Four electrons on a sphere around a monopole

Four electrons move on a continuous sphere of radius R = 3 bohr, pierced evenly by three flux quanta (all Landau levels, no Zeeman term). In units of R and ħ²/mR², and with kinetic momenta π, H = Σ½πᵢ² + ΣV over six pairs, with V = 3/r along the chord r. E is the lowest level with S = 2, L = 0.

Bounds are rounded outwards (lower ones down, upper ones up). Gaps come from the printed numbers.

Shells l = 3/2, 5/2, 7/2, 9/2, … have energies 0.75, 3.25, 6.75, 11.25, … This symmetry first occurs in the configuration (3/2)⁴, and has 1, 2, 1, 1, 1, 2, 2, … multiplets at kinetic energies 3, 8, 10.5, 11.5, 13, 14, 15, … So r ≤ 2 gives E ≥ 3 + 6 × 1.5 = 12.

In Legendre polynomials 1/r = ΣPₖ and r = 4/3 − (4/5)P₁ − (4/21)P₂ − (4/45)P₃ − … By exchange symmetry and angular momentum J, that state and the first of some other symmetries have these numbers of pairs.
pair | J | ⟨1/r⟩ = ⟨P₀⟩ + ⟨P₁⟩ + … | ⟨r⟩ | S = 2, L = 0 | S = 0, L = 0 | S = 1, L = 1 | S = 1, L = 2
(3/2)², antisymmetric | 0 | 1 − 3/5 + 1/5 − 1/35 = 4/7 | 16/9 | 1 | 5/2 | 1/2 | 1
(3/2)², antisymmetric | 2 | 1 − 3/25 − 3/25 − 1/175 = 132/175 | 2288/1575 | 5 | 1/2 | 7/2 | 3
(3/2)², symmetric | 1 | 1 − 11/25 + 1/25 + 3/175 = 108/175 | 176/105 | 0 | 9/10 | 13/10 | 3/5
(3/2)², symmetric | 3 | 1 + 9/25 + 1/25 + 1/1225 = 1716/1225 | 2288/2205 | 0 | 21/10 | 7/10 | 7/5
For S = 2, L = 0, first order is 3 + 3 × (0.5714 + 3.7714), so E ≤ 16.029. Bazley's V ≥ Π(ΠV⁻¹Π)⁻¹Π, with Π projecting on this configuration, puts 1/⟨r⟩ for ⟨1/r⟩, giving 3 + 3 × (0.5625 + 3.4419) ≈ 15.013, but the untouched levels start at 8, so only that much is proved.

Projecting V + c on all products under a kinetic cut leaves the others above cut − 6c. For example 1/(V + 2.3) ≈ 0.211 − 0.0754P₁ − 0.0370P₂ − 0.0216P₃ − … Against Rayleigh–Ritz there, relative to the Coulomb shift 12.8:
cut | multiplets | c | lower | upper | gap | time
10.5 | 3 | 0 | 10.500 | 15.853 | 42% | 50 ms
15 | 8 | 0 | 15.000 | 15.796 | 6.2% | 0.16 s
22 | 20 | 1 | 15.745 | 15.773 | 0.22% | 0.49 s
30 | 46 | 2.3 | 15.757 | 15.769 | 0.094% | 2.5 s
At the last cut c = 0 would give 15.753. Altogether 15.757 ≤ E ≤ 15.769. In the trial state's main configurations, the projected (and trial) state has weight 0.967 (0.966) in (3/2)⁴, 0.027 (0.027) in (3/2)²(5/2)² and 0.005 (0.005) in (3/2)²(5/2)(7/2), and its pairs average P₁ ≈ −0.229 (−0.229), P₂ ≈ −0.087 (−0.087) and P₃ ≈ 0.005 (0.005).

The same method encloses those other symmetries' lowest levels.
symmetry | first in | first order | lowest level | against E
S = 0, L = 0 | (3/2)⁴ | 3 + 3 × (1.4286 + 0.3771 + 0.5554 + 2.9417) ≈ 18.908 | [16.86, 17.03] | 1.091 to 1.273 above
S = 1, L = 1 | (3/2)⁴ | 3 + 3 × (0.2857 + 2.6400 + 0.8023 + 0.9806) ≈ 17.126 | [16.110, 16.188] | 0.341 to 0.431 above
S = 1, L = 2 | (3/2)⁴ | 3 + 3 × (0.5714 + 2.2629 + 0.3703 + 1.9611) ≈ 18.497 | [16.70, 16.83] | 0.931 to 1.073 above